Is there a complete gap above band 2 of a rectangular lattice with plane group pg?

An atom in the infinite continuum has H = −∇² + V with

V = −cos x − sin x sin y − 0.8 sin x cos y − 0.8 cos 2y.

The coordinates are the phases bᵢ·r of the cell's reciprocal basis, so ∇² = ∂x² + 1.5∂y², with energies in units of ħ²b₁²/2m. Reciprocal vectors G = (h, j) have integer entries, and |G|² = h² + 1.5j². Bound Δ = min E₃(k) − max E₂(k), over the whole Brillouin zone of the primitive cell.

Bounds are rounded outwards (lower ones down, upper ones up), and squared distances are rounded up. Percentages and bounds on Δ come from the printed numbers, unless marked “before rounding” or “by slope”.

Term by term V ≥ −(1×1 + 1×1 + 0.8×1 + 0.8×1) = −3.6, and subdividing the cell proves V ≥ v = −2.14. Treated as separate oscillators (uncertified), the wells give Δ ≈ 1.6.

well at (in units of π) | per primitive cell | V | curvatures κ | quanta √(2κ) | lowest level
(0.25, 0.06) | 2 | −2.14 | 1.27, 5.61 | 1.59, 3.35 | 0.33

Symmetry and time reversal leave 1/4 of the zone, a quadrilateral with corners Γ = (0, 0), X = (1/2, 0), Y = (0, 1/2) and S = (1/2, 1/2), where |k|² ≤ 5/8. Plane waves up to a cutoff give upper bounds. On the rest H(k) ≥ d(G) = (|G| − |k|max)² − 2.14. If every d exceeds 1.2, subtracting Σ V|G⟩⟨G|V/(d − 1.2) over them (Schur) gives a lower matrix, whose levels below 1.2 are lower bounds at every k. Where a coarse search puts the edges, the two matrices give:

G² up to | waves | least d | E₂ at Γ | E₃ at (1/2, 3/10)
4 | 11 | (√5.5 − 0.791)² − 2.14 ≈ 0.3 | ≤ 0.353, no lower bound | ≤ 0.829, no lower bound
9 | 23 | (√10 − 0.791)² − 2.14 ≈ 3.5 | [0.264, 0.299] | [0.704, 0.733]
17.5 | 51 | (√22 − 0.791)² − 2.14 ≈ 13.1 | [0.28776, 0.28791] | [0.72106, 0.72120]
38.5 | 103 | (√40 − 0.791)² − 2.14 ≈ 28.5 | [0.287821, 0.287823] | [0.721107, 0.721108]

With 103 waves, the symmetry points and corners show that Δ ≤ 0.854 − 0.287 = 0.567:

k | levels for V = 0 | lower bands, roughly | E₂ | E₃
Γ | 0, 1 (×2) | −0.54 | [0.287, 0.288] | [0.958, 0.959]
X | 1/4 (×2), 7/4 (×4) | −0.51 | [0.173, 0.174] | [0.863, 0.864]
Y | 3/8 (×2), 11/8 (×4) | −0.23 | [−0.226, −0.225] | [1.107, 1.108]
S | 5/8 (×4) | −0.20 | [−0.204, −0.203] | [0.853, 0.854]

In between, use that H(k) − |k|² is affine in k. Cut the domain into six cells and freeze the two lowest states of each centre. Their top Ritz value is at least E₂ and convex in k, so the corners prove E₂ ≤ 0.414:

corners | top Ritz value there
Γ, (0, 1/4), (1/4, 1/4) | 0.414, 0.143, 0.147
Γ, (1/4, 0), (1/4, 1/4) | 0.371, 0.275, 0.196
(0, 1/4), Y, (1/4, 1/4) | 0.123, −0.176, 0.146
(1/4, 0), X, (1/4, 1/4) | 0.259, 0.226, 0.220
(1/4, 1/4), Y, S | 0.140, −0.133, −0.102
(1/4, 1/4), X, S | 0.127, 0.404, −0.039

For E₃, cut the domain afresh, and in each cell add to the lower matrix a large multiple of the projector on the centre's two lowest states. That has rank two, so the least eigenvalue μ is still at most E₃. For any point c, μ − |k − c|² is concave in k, so its least value at the corners bounds the whole cell. With rounded entries this gives E₃ ≥ 0.696, as the worst cell keeps the better bound that the same test gave on a larger cell, from which it was cut:

corners | μ there | c | squared distance to c | least difference | bound kept from a larger cell
Γ, Y, (1/4, 1/4) | 0.828, 1.020, 0.771 | (0.17, 0.17) | 0.073, 0.193, 0.016 | 0.755 | –
Γ, X, (1/4, 1/4) | 0.917, 0.822, 0.719 | (0.29, 0.21) | 0.151, 0.111, 0.004 | 0.711 | –
(1/4, 1/4), Y, S | 0.758, 1.027, 0.760 | (0.37, 0.37) | 0.036, 0.163, 0.043 | 0.717 | –
(1/4, 1/4), (3/8, 1/8), (1/2, 1/4) | 0.766, 0.784, 0.709 | (0.49, 0.25) | 0.058, 0.037, 0.001 | 0.708 | –
(1/4, 1/4), (1/2, 1/4), S | 0.768, 0.699, 0.795 | (1/2, 1/4) | 0.063, 0, 0.094 | 0.699 | –
(3/8, 1/8), X, (1/2, 1/4) | 0.798, 0.841, 0.680 | (1/2, 1/4) | 0.040, 0.094, 0 | 0.680 | 0.696 on (1/4, 1/4), X, (1/2, 1/4)

Conversely, E₂ ≥ 0.28782193 at Γ and E₃ ≤ 0.71988164 at about (0.500, 0.281), found by the bisection below, so Δ ≤ 0.43205971. The slack is the distance to that, as a share of its size. Now bisect the worst cell repeatedly, each half keeping its parent's bound if that is better. Here the corner values and distances aren't rounded. For comparison, the last column uses only that √(E + 2.14) has slope at most 1 in k, with at least as many cells.

cells | max E₂ ≤ | min E₃ ≥ | Δ ≥ | slack | time | Δ ≥, by slope
2 + 2 | 0.625 | 0.529 | −0.096 | 122% | 33 ms | −2.214
6 + 6 | 0.414 | 0.696 | 0.282 | 35% | 0.1 s | −1.125
24 + 24 | 0.2886 | 0.7192 | 0.4306 | 0.34% | 0.7 s | −0.208
100 + 100 | 0.28782203 | 0.71988124 | 0.43205921 | 0.00012% | 2.7 s | 0.196

So 0.43205921 ≤ Δ ≤ 0.43205971, and the gap is complete. Before rounding, the cutoff's uncertainty in the two levels behind the upper bound makes up nearly all of this interval. Discarding the cells whose bounds rule them out puts the maximum within 0.00098 of Γ and the minimum within 0.003 of (0.5, 0.281), up to symmetry, so the gap is indirect. The symmetry points and corners alone overestimate Δ by at least 0.853 − 0.288 − 0.4321 = 0.1329. The oscillator estimate is about 3.7 times the gap.

The same proof at other depths gives:

V scaled by | max E₂ | min E₃ | Δ
0.25 | [0.941, 0.942] | [0.693, 0.696] | [−0.249, −0.245]
0.5 | [0.783, 0.784] | [0.738, 0.740] | [−0.046, −0.043]
0.75 | [0.558, 0.559] | [0.749, 0.751] | [0.190, 0.193]
1 | [0.28782193, 0.28782203] | [0.71988124, 0.71988164] | [0.43205921, 0.43205971]

The gap opens between 0.5 and 0.75 times this depth.